A lower bound from an effective Hamiltonian: two C–S π bonds and two lone pairs of thioformaldehyde beside thioformaldehyde, 2.30 Å apart

Thioformaldehyde beside thioformaldehyde, stacked in parallel 2.30 Å apart (atoms 1 to 4 are the first one's). Bond lengths in Å: C1–S2, C5–S6 1.60. We keep 8 electrons in 6 delocalized RHF/6-31G orbitals, named by their main parts, and freeze the other 40. Filled in the mean field: 1 = s(S2) + s(S6), 2 = s(S2) − s(S6), 3 = π(C1–S2) − π(C5–S6), 4 = π(C1–S2) + π(C5–S6). Empty: 5 = π*(C1–S2) − π*(C5–S6), 6 = π*(C1–S2) + π*(C5–S6).
H = Σ h_pq E_pq + ½ Σ (pq|rs) (E_pq E_rs − δ_qr E_ps), where E_pq = a†_p↑ a_q↑ + a†_p↓ a_q↓. It is defined by these rounded integrals, in millihartree, with h_pq = h_qp and (pq|rs) = (qp|rs) = (rs|pq). Any others are small, and are set to zero.
h11 = −3018, h22 = −2777, h33 = −2461, h44 = −2188, h55 = −2127, h66 = −2026, h13 = −96, h15 = 133, h24 = −133, h26 = 108, h35 = 212, h46 = 250
(11|11) = 435, (11|22) = 388, (11|33) = 300, (11|44) = 288, (11|55) = 275, (11|66) = 303, (22|22) = 390, (22|33) = 295, (22|44) = 272, (22|55) = 264, (22|66) = 286, (33|33) = 312, (33|44) = 300, (33|55) = 306, (33|66) = 311, (44|44) = 305, (44|55) = 308, (44|66) = 315, (55|55) = 331, (55|66) = 329, (66|66) = 336
(12|12) = 136, (13|13) = 29, (14|14) = 25, (15|15) = 26, (16|16) = 27, (23|23) = 53, (24|24) = 24, (25|25) = 30, (26|26) = 30, (34|34) = 87, (35|35) = 77, (36|36) = 50, (45|45) = 57, (46|46) = 84, (56|56) = 117
(11|13) = 26, (11|15) = −42, (11|24) = 49, (11|26) = −43, (11|35) = −66, (11|46) = −79, (22|13) = −10, (22|15) = −6, (22|24) = 21, (22|26) = −10, (22|35) = −71, (22|46) = −73, (33|13) = 9, (33|15) = −5, (33|35) = −6, (33|46) = −6, (44|13) = 18, (44|15) = −11, (44|24) = 7, (44|26) = −12, (44|35) = 14, (44|46) = 12, (55|13) = 14, (55|15) = −4, (55|26) = −8, (55|35) = 35, (55|46) = 37, (66|13) = 18, (66|15) = −11, (66|24) = 9, (66|26) = −15, (66|35) = 20, (66|46) = 19
(12|14) = 38, (12|16) = −29, (12|23) = −62, (12|25) = 39, (12|34) = 63, (12|36) = −43, (12|45) = −24, (12|56) = 67, (13|15) = −25, (13|24) = 18, (13|26) = −23, (13|35) = 10, (14|16) = −24, (14|25) = −4, (14|34) = 17, (14|36) = −6, (14|56) = 20, (15|24) = −20, (15|26) = 24, (15|35) = 5, (15|46) = 13, (16|23) = −8, (16|25) = 10, (16|36) = 7, (16|45) = 10, (16|56) = −3, (23|25) = −39, (23|34) = −45, (23|36) = 27, (23|45) = 10, (23|56) = −45, (24|26) = −26, (24|35) = −4, (24|46) = −13, (25|34) = 27, (25|36) = −22, (25|45) = −10, (25|56) = 25, (26|35) = −7, (26|46) = 3, (34|36) = −5, (34|45) = 24, (34|56) = 95, (35|46) = 77, (36|45) = 49, (36|56) = 11, (45|56) = 42

The aim is a lower bound on the lowest singlet level of one symmetry from a small matrix. The search is for the few configurations that have to be treated exactly. The exact low levels and their states were computed first, by diagonalization. No proof relies on them, but they were used to pose the problem, and help to choose the symmetry, where to start, which bounds to try or keep and when to stop. A ket such as |222u0d⟩ is the normalized, spin-adapted configuration with those occupations n1, n2, …, where u and d are single electrons that raise and lower the running spin by ½ (Condon–Shortley phases, creators in orbital order). Numbers are shown rounded, so 0.00 need not be exactly zero, and bounds are rounded outwards. Any number whose inputs aren't all shown comes from unrounded values, and a list of the lowest or largest may stop within a tie.

Setting up
Every term of H conserves the parity of n2 + n4 + n6. E₁ ≤ E₂ ≤ … are the levels of H on the 57 singlet configurations of 8 electrons with n2 + n4 + n6 even.
Measure energies from ⟨222200|H|222200⟩ = −12782. The mean field of |222200⟩, F_pq = h_pq + Σ_r n_r [(pq|rr) − ½(pr|rq)], has F11 = −821, F22 = −690, F33 = −528, F44 = −299, F55 = −11 and F66 = 213, with the rest at most 3 in size.
The lowest diagonal energies:
  |222200⟩ at 0
  ⟨222020|H|222020⟩ = 2F55 − 2F44 + (44|44) + (55|55) − 4(44|55) + 2(45|45) = −2·11 + 2·299 + 305 + 331 − 4·308 + 2·57 = 94
  ⟨222u0d|H|222u0d⟩ = F66 − F44 − (44|66) + 2(46|46) = 213 + 299 − 315 + 2·84 = 365
  ⟨22u2d0|H|22u2d0⟩ = F55 − F33 − (33|55) + 2(35|35) = −11 + 528 − 306 + 2·77 = 365

Round 1
Gershgorin's theorem, with positive weights w, comes from a square (w_g c_f ± w_f c_g)² in the amplitudes of each two coupled configurations. Outside a chosen model space, it puts H above the diagonal matrix G_f = H_ff − R_f/w_f, with R_f = Σ |H_fg| w_g over the others outside. If the model space has m configurations, then by min-max level m + 1 is at least the lowest row G_f.
Take |222200⟩ as the model space. To reach a target t, start at w = 1 and keep raising each weight to the first whole number above R_f/(H_ff − t).
Take the target t = −400, the best for the fold below of ten that were tried, each raised by bisection as far as limited weights allow. 11 rows fall short, the worst needing 917/494 = 1.9 for |222020⟩, 1196/937 = 1.3 for |2u2d20⟩ and 1465/1156 = 1.3 for |22udud⟩. The weights settle at 7 for |222020⟩; 5 for |22udud⟩; 2 to 4 for 49 more; 1 elsewhere. For example:
  |222020⟩: 94 − (141·5 to |22udud⟩ + 117·4 to |222002⟩ + 2106 to 22 others)/7 = −374
Let i and j run over a model space, and on the span of the other configurations let H be at least a diagonal matrix with entries b_f > e. Completing the square in their amplitudes folds them into the effective Hamiltonian M_ij = H_ij − Σ_f H_if H_fj/(b_f − e) (Löwdin's partitioning). As H − e has no more negative eigenvalues than M − e, and M falls as e rises, level k is at least the lesser of e and M's k-th eigenvalue.
Fold into |222200⟩, with b_f = G_f and e = −430. This e is a round value near the best one, which was found numerically. The largest terms:
  |222020⟩: coupling 57; H_ff = 94, b_f − e = 56
  |22uudd⟩: coupling −48; H_ff = 616, b_f − e = 41
  |22udud⟩: coupling −126; H_ff = 756, b_f − e = 163
  |220220⟩: coupling 77; H_ff = 607, b_f − e = 71
Then:
  M11 = 0 − 126²/163 − 77²/71 − 57²/56 − … = −432.3
So E₁ ≥ −432.3.
A configuration with the coupling v to M's eigenvector costs the bound v²/(b_f − e), against a second-order estimate of v²/(H_ff − e). Moving it into the model space should save about the difference, but moving in a low configuration may instead raise every b_f.
Candidates:
  |222020⟩: H_ff = 94, v = 57, cost 58, estimate 6.2
  |22udud⟩: H_ff = 756, v = −126, cost 97, estimate 13
  |220220⟩: H_ff = 607, v = 77, cost 83, estimate 5.7
Moving in each one, with a new scan of the targets for each:
  |222020⟩, with t = −260: E₁ ≥ −374
  |22udud⟩, with t = 0.2 H_ff − 360: E₁ ≥ −417
  |220220⟩, with t = 0.2 H_ff − 380: E₁ ≥ −388

Round 2
Take |222200⟩ and |222020⟩ as the model space.
Take the target t = −260. 19 rows fall short, the worst needing 1191/797 = 1.5 for |2u2d20⟩, 1078/847 = 1.3 for |u222d0⟩ and 1324/1016 = 1.3 for |22udud⟩. The weights settle at 8 for |2u2d20⟩; 7 for |22u2d0⟩, |u222d0⟩, |220220⟩, |22uudd⟩ and |22udud⟩; 2 to 6 for 48 more; 1 elsewhere. For example:
  |2u2d20⟩: 537 − (117·6 to |2u2d02⟩ + 99.7·6 to |2ud2ud⟩ + 5006 to 33 others)/8 = −251
Fold into |222200⟩ and |222020⟩, with b_f = G_f and e = −374. The largest terms:
  |222002⟩: couplings 84, 117; H_ff = 573, b_f − e = 228
  |22uudd⟩: couplings −48, 85; H_ff = 616, b_f − e = 191
  |22udud⟩: couplings −126, 141; H_ff = 756, b_f − e = 140
  |220220⟩: couplings 77, 87; H_ff = 607, b_f − e = 212
  |220202⟩: couplings 50, 0; H_ff = 986, b_f − e = 123
Then:
  M11 = 0 − 126²/140 − 84²/228 − 77²/212 − … = −239.8
  M22 = 94 − 141²/140 − 117²/228 − 85²/191 − … = −254.2
  M12 = 57 + 126·141/140 − 84·117/228 − 77·87/212 + … = 124.6
M's lower triangle:
  |222200⟩: −239.75
  |222020⟩: 124.6, −254.16
Its eigenvalues are −371.8 and −122.1. So E₁ ≥ −374.
The eigenvector for E₁ is (−0.69, 0.73). Candidates:
  |22u2d0⟩: H_ff = 365, v = −24.68, cost 3.4, estimate 0.82
  |22uudd⟩: H_ff = 616, v = 95, cost 47, estimate 9.1
  |22udud⟩: H_ff = 756, v = 189, cost 255, estimate 32
  |220202⟩: H_ff = 986, v = −34.3, cost 9.6, estimate 0.87
  |2u2d20⟩: H_ff = 537, v = −6.6, cost 0.36, estimate 0.048
Moving in each pair, with a new scan of the targets for each:
  |22u2d0⟩ and |22uudd⟩, with t = −190: E₁ ≥ −281
  |22u2d0⟩ and |22udud⟩, with t = −170: E₁ ≥ −297
  |22u2d0⟩ and |220202⟩, with t = −200: E₁ ≥ −346
  |22u2d0⟩ and |2u2d20⟩, with t = −170: E₁ ≥ −287
  |22uudd⟩ and |22udud⟩, with t = −180: E₁ ≥ −259
  |22uudd⟩ and |220202⟩, with t = −210: E₁ ≥ −358
  |22uudd⟩ and |2u2d20⟩, with t = −160: E₁ ≥ −292
  |22udud⟩ and |220202⟩, with t = −190: E₁ ≥ −286
  |22udud⟩ and |2u2d20⟩, with t = −140: E₁ ≥ −266
  |220202⟩ and |2u2d20⟩, with t = 0.2 H_ff − 280: E₁ ≥ −346

Round 3
Take |222200⟩, |222020⟩, |22uudd⟩ and |22udud⟩ as the model space.
Take the target t = −180. 16 rows fall short, the worst needing 690/545 = 1.3 for |22u2d0⟩, 1116/717 = 1.6 for |2u2d20⟩ and 1066/767 = 1.4 for |u222d0⟩. The weights settle at 8 for |2u2d20⟩; 7 for |u222d0⟩; 2 to 6 for 50 more; 1 elsewhere. For example:
  |2u2d20⟩: 537 − (117·6 to |2u2d02⟩ + 100·6 to |2ud2ud⟩ + 4403 to 31 others)/8 = −176
Fold into |222200⟩, |222020⟩, |22uudd⟩ and |22udud⟩, with b_f = G_f and e = −259. The largest terms:
  |222002⟩: couplings 84, 117, −133, 113; H_ff = 573, b_f − e = 235
  |22u2d0⟩: couplings 0, −34, 3.7, −64; H_ff = 365, b_f − e = 96
  |220220⟩: couplings 77, 87, −133, 113; H_ff = 607, b_f − e = 190
  |220202⟩: couplings 50, 0, 85, 141; H_ff = 986, b_f − e = 228
  |220u2d⟩: couplings 0, −7.1, −58, −52; H_ff = 895, b_f − e = 104
  |220022⟩: couplings 0, 50, −48, −126; H_ff = 1026, b_f − e = 326
Then:
  M11 = 0 − 77²/190 − 84²/235 − 50²/228 − … = −116.2
  M22 = 94 − 117²/235 − 87²/190 − 59²/142 − … = −97.2
  M33 = 616 − 133²/190 − 133²/235 − 58²/104 − … = 292.3
  M44 = 756 − 141²/228 − 113²/190 − 113²/235 − … = 304.3
  M24 = 141 − 117·113/235 − 87·113/190 − 34·64/96 + … = 9.3
M's lower triangle:
  |222200⟩: −116.24
  |222020⟩: −25.13, −97.2
  |22uudd⟩: 34.1, 208.7, 292.3
  |22udud⟩: −237.43, 9.3, 96.1, 304.3
Its eigenvalues are −258.2, −158.5, 324.3 and 475.6. So E₁ ≥ −259.

A trial state for E₁
Let ψ be the normalized lowest state in a trial space of selected configurations, with the mean μ (an upper bound), the residual r = (H − μ)ψ and the variance σ² = |r|². Select |222200⟩, |222020⟩, |22uudd⟩ and |22udud⟩. Then μ = −72.99 and σ² = 17900. Here ψ = 0.83|222200⟩ − 0.51|222020⟩ + 0.21|22udud⟩ + 0.11|22uudd⟩.

Result
So E₁ lies in [−259, −72.9], a window of 186.1. Diagonalization gives E₁ = −92.0 and E₂ = 11 (computed).

A second case: two C–S π bonds and two lone pairs of thioformaldehyde beside thioformaldehyde, 3.50 Å apart

Thioformaldehyde beside thioformaldehyde, stacked in parallel 3.50 Å apart (atoms 1 to 4 are the first one's). Bond lengths in Å: C1–S2, C5–S6 1.60. We keep 8 electrons in 6 delocalized RHF/6-31G orbitals, named by their main parts, and freeze the other 40. Filled in the mean field: 1 = s(S2) + s(S6), 2 = s(S2) − s(S6), 3 = π(C1–S2) − π(C5–S6), 4 = π(C1–S2) + π(C5–S6). Empty: 5 = π*(C1–S2) − π*(C5–S6), 6 = π*(C1–S2) + π*(C5–S6).
Now H has these integrals:
h11 = −2575, h22 = −2565, h33 = −2137, h44 = −2092, h55 = −1841, h66 = −1825, h13 = −55, h15 = 59, h24 = −72, h26 = 64, h35 = 201, h46 = 211
(11|11) = 355, (11|22) = 356, (11|33) = 259, (11|44) = 259, (11|55) = 243, (11|66) = 248, (22|22) = 357, (22|33) = 258, (22|44) = 259, (22|55) = 242, (22|66) = 248, (33|33) = 276, (33|44) = 276, (33|55) = 275, (33|66) = 277, (44|44) = 279, (44|55) = 278, (44|66) = 281, (55|55) = 297, (55|66) = 299, (66|66) = 302
(12|12) = 203, (13|13) = 27, (14|14) = 23, (15|15) = 24, (16|16) = 23, (23|23) = 24, (24|24) = 26, (25|25) = 21, (26|26) = 26, (34|34) = 120, (35|35) = 66, (36|36) = 57, (45|45) = 61, (46|46) = 72, (56|56) = 150
(11|13) = 7, (11|15) = −9, (11|24) = 14, (11|26) = −12, (11|35) = −61, (11|46) = −64, (22|13) = 3, (22|15) = −5, (22|24) = 11, (22|26) = −8, (22|35) = −61, (22|46) = −65, (33|13) = 8, (33|15) = −7, (33|24) = 7, (33|26) = −7, (33|46) = −2, (44|13) = 8, (44|15) = −7, (44|24) = 8, (44|26) = −8, (55|13) = 8, (55|15) = −6, (55|24) = 7, (55|26) = −7, (55|35) = 28, (55|46) = 30, (66|13) = 7, (66|15) = −6, (66|24) = 7, (66|26) = −7, (66|35) = 26, (66|46) = 27
(12|14) = 3, (12|23) = −19, (12|25) = 14, (12|34) = 111, (12|36) = −53, (12|45) = −48, (12|56) = 103, (13|15) = −25, (13|24) = 26, (13|26) = −25, (14|16) = −22, (14|23) = 22, (14|25) = −21, (15|24) = −25, (15|26) = 25, (15|35) = 2, (15|46) = 2, (16|23) = −22, (16|25) = 21, (16|34) = 4, (16|56) = 4, (23|25) = −22, (23|34) = −14, (23|36) = 5, (23|45) = 3, (23|56) = −13, (24|26) = −25, (24|35) = −2, (24|46) = −3, (25|34) = 11, (25|36) = −4, (25|45) = −3, (25|56) = 9, (26|46) = 2, (34|36) = −2, (34|45) = 5, (34|56) = 126, (35|46) = 68, (36|45) = 58, (36|56) = 23, (45|56) = 31

The aim is a lower bound on the lowest singlet level of one symmetry from a small matrix. The search is for the few configurations that have to be treated exactly. Again the exact levels and states were used to pose the problem, and help to choose the symmetry, where to start, which bounds to try or keep and when to stop.

Setting up
Every term of H conserves the parity of n2 + n4 + n6. E₁ ≤ E₂ ≤ … are the levels of H on the 57 singlet configurations of 8 electrons with n2 + n4 + n6 even.
Measure energies from ⟨222200|H|222200⟩ = −11649. The mean field of |222200⟩ has F11 = −725, F22 = −715, F33 = −446, F44 = −394, F55 = 63 and F66 = 105, with the rest at most 2 in size.
The lowest diagonal energies:
  |222200⟩ at 0
  ⟨222u0d|H|222u0d⟩ = F66 − F44 − (44|66) + 2(46|46) = 105 + 394 − 281 + 2·72 = 362
  ⟨22u2d0|H|22u2d0⟩ = F55 − F33 − (33|55) + 2(35|35) = 63 + 446 − 275 + 2·66 = 366
  ⟨222020|H|222020⟩ = 2F55 − 2F44 + (44|44) + (55|55) − 4(44|55) + 2(45|45) = 2·63 + 2·394 + 279 + 297 − 4·278 + 2·61 = 500
  |22uudd⟩ at 586, |u222d0⟩ at 593

Round 1
Take |222200⟩ as the model space.
Take the target t = 0.2 H_ff − 270, the best for the fold below of ten that were tried, each raised by bisection as far as limited weights allow. 19 rows fall short, the worst needing 916/670 = 1.4 for |222020⟩, 935/749 = 1.2 for |222002⟩ and 1358/966 = 1.4 for |22udud⟩. The weights settle at 40 for |222020⟩ and |22udud⟩; 36 for |222002⟩ and |220220⟩; 34 for |220202⟩; 32 for |22uudd⟩; 26 for |2u2d20⟩; 3 to 25 for 49 more. For example:
  |222020⟩: 500 − (194·40 to |22udud⟩ + 150·36 to |222002⟩ + 13175 to 18 others)/40 = −158
Fold into |222200⟩, with b_f = 0.2 H_ff − 270 and e = −262. This e is a round value near the best one, which was found numerically. The largest terms:
  |222020⟩: coupling 61; H_ff = 500, b_f − e = 92
  |222002⟩: coupling 72; H_ff = 599, b_f − e = 112
  |22udud⟩: coupling −126; H_ff = 870, b_f − e = 166
  |220220⟩: coupling 66; H_ff = 623, b_f − e = 117
Then:
  M11 = 0 − 126²/166 − 72²/112 − 61²/92 − … = −263.85
So E₁ ≥ −263.9.
Candidates:
  |222020⟩: H_ff = 500, v = 61, cost 40, estimate 4.9
  |222002⟩: H_ff = 599, v = 72, cost 46, estimate 6.0
  |22udud⟩: H_ff = 870, v = −126, cost 96, estimate 14
Moving in each one, with a new scan of the targets for each:
  |222020⟩, with t = −100: E₁ ≥ −224
  |222002⟩, with t = −110: E₁ ≥ −212
  |22udud⟩, with t = −90: E₁ ≥ −297

Round 2
Take |222200⟩ and |222002⟩ as the model space.
Take the target t = −110. 16 rows fall short, the worst needing 766/610 = 1.3 for |222020⟩, 872/703 = 1.2 for |u222d0⟩ and 956/733 = 1.3 for |220220⟩. The weights settle at 7 for |222020⟩, |u222d0⟩, |220220⟩, |2u220d⟩, |2u2d20⟩, |22udud⟩ and |2u2d02⟩; 2 to 6 for 45 more; 1 elsewhere. For example:
  |222020⟩: 500 − (194·7 to |22udud⟩ + 120·7 to |220220⟩ + 1795 to 17 others)/7 = −70
Fold into |222200⟩ and |222002⟩, with b_f = G_f and e = −212. The largest terms:
  |222020⟩: couplings 61, 150; H_ff = 500, b_f − e = 142
  |22uudd⟩: couplings −17, −118; H_ff = 586, b_f − e = 190
  |22udud⟩: couplings −126, 184; H_ff = 870, b_f − e = 205
  |220220⟩: couplings 66, 0; H_ff = 623, b_f − e = 103
  |220202⟩: couplings 57, 120; H_ff = 686, b_f − e = 134
Then:
  M11 = 0 − 126²/205 − 66²/103 − 61²/142 − … = −196.6
  M22 = 599 − 184²/205 − 150²/142 − 120²/134 − … = 26.0
  M12 = 72 + 126·184/205 − 61·150/142 − 57·120/134 + … = 56.5
M's lower triangle:
  |222200⟩: −196.6
  |222002⟩: 56.5, 26.03
Its eigenvalues are −210.1 and 39.55. So E₁ ≥ −212.
The eigenvector for E₁ is (0.97, −0.23). Candidates:
  |222020⟩: H_ff = 500, v = 24.4, cost 4.2, estimate 0.84
  |22udud⟩: H_ff = 870, v = −165, cost 134, estimate 25
  |220220⟩: H_ff = 623, v = 64, cost 40, estimate 4.9
  |ud22ud⟩: H_ff = 1682, v = −45, cost 14, estimate 1.1
Moving in each pair, with a new scan of the targets for each:
  |222020⟩ and |22udud⟩, with t = −160: E₁ ≥ −196
  |222020⟩ and |220220⟩, with t = −80: E₁ ≥ −180
  |222020⟩ and |ud22ud⟩, with t = −80: E₁ ≥ −187
  |22udud⟩ and |220220⟩, with t = −80: E₁ ≥ −153
  |22udud⟩ and |ud22ud⟩, with t = −80: E₁ ≥ −232
  |220220⟩ and |ud22ud⟩, with t = −70: E₁ ≥ −245

Round 3
Take |222200⟩, |222002⟩, |22udud⟩ and |220220⟩ as the model space.
Take the target t = −80. 13 rows fall short, the worst needing 872/673 = 1.3 for |u222d0⟩, 870/704 = 1.2 for |2u220d⟩ and 1119/939 = 1.2 for |2u2d20⟩. The weights settle at 7 for |u222d0⟩, |2u220d⟩, |2u2d20⟩ and |2u2d02⟩; 2 to 6 for 46 more; 1 elsewhere. For example:
  |2u220d⟩: 624 − (115·7 to |2u2d02⟩ + 92.6·6 to |2ud2ud⟩ + 3136 to 26 others)/7 = −18
Fold into |222200⟩, |222002⟩, |22udud⟩ and |220220⟩, with b_f = G_f and e = −153. The largest terms:
  |222020⟩: couplings 61, 150, 194, 120; H_ff = 500, b_f − e = 192
  |22u2d0⟩: couplings −1.4, 0, −45, 38; H_ff = 366, b_f − e = 147
  |22uudd⟩: couplings −17, −118, 17, −118; H_ff = 586, b_f − e = 103
  |220202⟩: couplings 57, 120, 194, 150; H_ff = 686, b_f − e = 262
  |220u2d⟩: couplings 0, 0, −12, 41; H_ff = 873, b_f − e = 92
  |220022⟩: couplings 0, 66, −126, 72; H_ff = 998, b_f − e = 512
Then:
  M11 = 0 − 61²/192 − 57²/262 − 46²/259 − … = −52.0
  M22 = 599 − 118²/103 − 150²/192 − 120²/262 − … = 254.6
  M33 = 870 − 194²/192 − 194²/262 − 126²/512 − … = 431.8
  M44 = 623 − 118²/103 − 150²/262 − 120²/192 − … = 267.0
  M24 = 0 − 118·118/103 − 150·120/192 − 120·150/262 + … = −305.9
M's lower triangle:
  |222200⟩: −52.0
  |222002⟩: −24.2, 254.6
  |22udud⟩: −218.6, −19.2, 431.8
  |220220⟩: −28.4, −305.9, −4.2, 267.0
Its eigenvalues are −151.7, −29.6, 513.7 and 569.0. So E₁ ≥ −153.

A trial state for E₁
Select |222200⟩, |222002⟩, |22udud⟩ and |220220⟩. Then μ = −47.75 and σ² = 11600. Here ψ = 0.96|222200⟩ + 0.19|22udud⟩ − 0.16|222002⟩ − 0.15|220220⟩.

Result
So E₁ lies in [−153, −47.7], a window of 105.3. Diagonalization gives E₁ = −66.2 and E₂ = 195 (computed).